Choosing moments to bound the energy of a seven-site cluster with 13 bonds in the Hubbard model

The seven sites have one orbital each, and the 13 bonds are 1–2–3–4–5–6, 1–3, 1–4, 2–4, 2–5, 2–6, 2–7, 3–7 and 4–6. The Hamiltonian is H = −t Σ hᵢⱼ + U Σ nᵢ↑nᵢ↓, where hᵢⱼ = Σσ (c†ᵢσ cⱼσ + h.c.) hops along a bond. Here t = 1 and U = 2, so energies are in units of t.

E₀ is the lowest energy of this finite lattice model with seven electrons. Which of 10 families of constraints raise a lower bound on it most?

Bounds are rounded outwards (lower ones down, upper ones up), and in the table of candidates, shares between 1.5% and 2% are rounded down. Unless stated otherwise, gaps and percentages come from the printed numbers.

The one-electron levels are −4.023, −1.235, −0.261, 1 (twice), 1.649 and 1.871, so seven free electrons leave an open shell, with one in the two orbitals at 1, at a total of −10.04. With the interaction, the best determinant found gives E₀ ≤ −6.631, and a Lanczos vector of spin 1/2 over 1225 determinants gives E₀ ≤ −6.948. Their difference, 0.317, serves as the correlation energy.

A ground state chosen with total Sᶻ = ½ makes the matrix ⟨A†B⟩ positive semidefinite for A, B in any list of operators, and has ⟨A†(Σnᵢ − 7)⟩ = ⟨A†(Sᶻ − ½)⟩ = 0, so the least ⟨H⟩ under these conditions is a lower bound. The first list has 1, cᵢσ, nᵢ, nᵢ↑nᵢ↓, cᵢ↑cᵢ↓, the spins Sᵢ and their adjoints. Averaging over the symmetry (5↔6) leaves 223 unknown moments, and the bound is −9.795. No state has the optimal moments found. They make site 2 empty, single and double with probabilities p₀ = 0.000, p₁ = 1.000 and p₂ = 0.000, for which Cauchy–Schwarz limits √(⟨h₁₂⟩² + ⟨h₂₃⟩² + ⟨h₂₄⟩² + ⟨h₂₅⟩² + ⟨h₂₆⟩² + ⟨h₂₇⟩²) to √(8p₁)(√p₀ + √p₂) = 0.00, yet they have √(0.284² + 0.630² + 0.066² + 0.711² + 0.711² + 1.266²) = 1.76.

At site 1 the equations of motion are
  [c₁↑, H] = −c₂↑ − c₃↑ − c₄↑ + 2n₁↓c₁↑,
  [n₁↓c₁↑, H] = 2n₁↓c₁↑ − (n₁↓c₂↑ − S⁻₁c₂↓ + c†₂↓c₁↑c₁↓) − (n₁↓c₃↑ − S⁻₁c₃↓ + c†₃↓c₁↑c₁↓) − (n₁↓c₄↑ − S⁻₁c₄↓ + c†₄↓c₁↑c₁↓).
They suggest some of these 10 candidates, each taken together with adjoints, spin-rotated images and i ↔ j:
- Hubbard operators: nᵢ↓cᵢ↑ on the 7 sites
- bond hops: c†ᵢσ cⱼσ′ on the 13 bonds
- bond pairs: cᵢσ cⱼσ′ on the 13 bonds
- spin-dressed electrons: Sᶻᵢcⱼ↑ + S⁻ᵢcⱼ↓ on the 13 bonds
- pair-dressed holes: c†ⱼ↓cᵢ↑cᵢ↓ on the 13 bonds
- spin-3/2 operators: S⁺ᵢcⱼ↓ on the 13 bonds
- spin twists: Sᵢ×Sⱼ on the 13 bonds
- distant spin dressings: Sᶻᵢcₖ↑ + S⁻ᵢcₖ↓ on the 8 pairs i, k two bonds apart
- distant pair dressings: c†ₖ↓cᵢ↑cᵢ↓ on the 8 pairs i, k two bonds apart
- two-site density matrices: ρ ⪰ 0 on the 13 bonds

Each round tries every candidate left. The table gives the share of the remaining gap that it closes, and the best is kept. A row ends when its family is kept, and too large means over 3500 moments. We stop after six rounds. Figures for sets whose bounds aren't printed use unrounded values.

candidate | round 1 | round 2 | round 3 | round 4 | round 5 | round 6
Hubbard operators | 79% | 20% | 13%
bond hops | 85%
bond pairs | 52% | 33%
spin-dressed electrons | <0.1% | 14% | 8% | 57%
pair-dressed holes | 34% | 8% | 1% | 29% | 45%
spin-3/2 operators | 0.2% | 3% | 0% | 12% | 15% | too large
spin twists | 0% | 0.1% | <0.1% | 1% | 1% | 0.4%
distant spin dressings | <0.1% | 0.4% | 0% | 14% | 18% | 33%
distant pair dressings | 9% | 0% | 0% | 8% | 10% | 17%
two-site density matrices | 38% | 7% | 1% | 8% | 4% | 1.6%

round | added | moments | largest block | seconds for the kept set | E₀ ≥ | gap/correlation energy
1 | bond hops | 974 | 59 | 1.4 | −7.374 | 134%
2 | bond pairs | 1077 | 59 | 1.6 | −7.235 | 91%
3 | Hubbard operators | 1129 | 59 | 1.5 | −7.199 | 79%
4 | spin-dressed electrons | 1671 | 59 | 3.7 | −7.057 | 34%
5 | pair-dressed holes | 2522 | 59 | 8.1 | −7.008 | 19%
6 | distant spin dressings | 3282 | 64 | 18 | −6.988 | 13%

The spin-dressed electrons work together with the Hubbard operators: they raise the bound by 0.022 in round 3, but by 0.142 in round 4. Once the bond hops are in, the gain from Hubbard operators falls from 2.256 to 0.085. Leaving one family out of the final set multiplies its gap by 1.11 (bond hops), 1.19 (bond pairs), 4.4 (Hubbard operators), 3.8 (spin-dressed electrons), 2.2 (pair-dressed holes) and 1.50 (distant spin dressings).

Here are some uncertified moments of the optima found, beside the symmetry-averaged trial state's. Some spin correlations are left out.

moment | round 1 | round 2 | round 6 | trial state
⟨n₁⟩ | 1.052 | 1.054 | 1.038 | 0.991
⟨n₂⟩ | 0.891 | 0.868 | 0.837 | 0.774
⟨n₃⟩ | 0.949 | 0.939 | 0.910 | 0.851
⟨n₄⟩ | 0.938 | 0.928 | 0.896 | 0.850
⟨n₅⟩ | 1.019 | 1.023 | 1.073 | 1.185
⟨n₁↑n₁↓⟩ | 0.155 | 0.167 | 0.187 | 0.174
⟨n₂↑n₂↓⟩ | 0.103 | 0.103 | 0.125 | 0.114
⟨n₃↑n₃↓⟩ | 0.120 | 0.128 | 0.149 | 0.136
⟨n₄↑n₄↓⟩ | 0.113 | 0.122 | 0.140 | 0.132
⟨n₅↑n₅↓⟩ | 0.135 | 0.149 | 0.193 | 0.243
⟨h₁₂⟩ | 0.545 | 0.393 | 0.256 | 0.047
⟨h₁₃⟩ | 0.785 | 0.847 | 0.953 | 1.146
⟨h₁₄⟩ | 0.873 | 0.994 | 1.100 | 1.214
⟨h₂₃⟩ | 0.524 | 0.595 | 0.644 | 0.768
⟨h₂₄⟩ | 0.225 | 0.305 | 0.357 | 0.495
⟨S₁·S₂⟩ | – | – | −0.004 | 0.005
⟨S₁·S₃⟩ | – | – | −0.130 | −0.184
⟨S₁·S₄⟩ | – | – | −0.184 | −0.214
⟨S₂·S₃⟩ | – | – | −0.030 | −0.057

The mean occupations per one-electron orbital, each rounded on its own, are:

level | round 1 | round 2 | round 6 | trial state
−4.023 | 1.990 | 1.952 | 1.978 | 1.980
−1.235 | 1.892 | 1.939 | 1.934 | 1.944
−0.261 | 1.726 | 1.845 | 1.865 | 1.889
1.000 | 0.656 | 0.570 | 0.544 | 0.536
1.649 | 0.063 | 0.068 | 0.075 | 0.061
1.871 | 0.017 | 0.056 | 0.060 | 0.054

With the multipliers checked in interval arithmetic, the families kept give −6.988 ≤ E₀ ≤ −6.948. For other values of U, here is the bracket with the first list and Hubbard operators, and the share of it that one more family closes.

U | −8 | −2 | 1 | 4 | 8 | 16
E₀ ≤ | −29.184 | −13.998 | −8.381 | −4.786 | −2.777 | −1.486
E₀ ≥ | −30.596 | −14.445 | −8.573 | −6.076 | −4.339 | −2.672
bond hops | 22% | 45% | 53% | 33% | 34% | 38%
bond pairs | 0% | 0% | 3% | 5% | 7% | 8%
spin-dressed electrons | 16% | 38% | 75% | 69% | 77% | 86%
pair-dressed holes | 26% | 36% | 36% | 9% | 6% | 4%
spin-3/2 operators | 9% | 7% | 15% | 2% | 1% | 1%
spin twists | 0% | 0% | 0% | 0% | 0% | 0%
distant spin dressings | 2% | 3% | 12% | 7% | 6% | 4%
distant pair dressings | 7% | 6% | 3% | 1% | 0.4% | 0.1%
two-site density matrices | 15% | 17% | 8% | 12% | 17% | 24%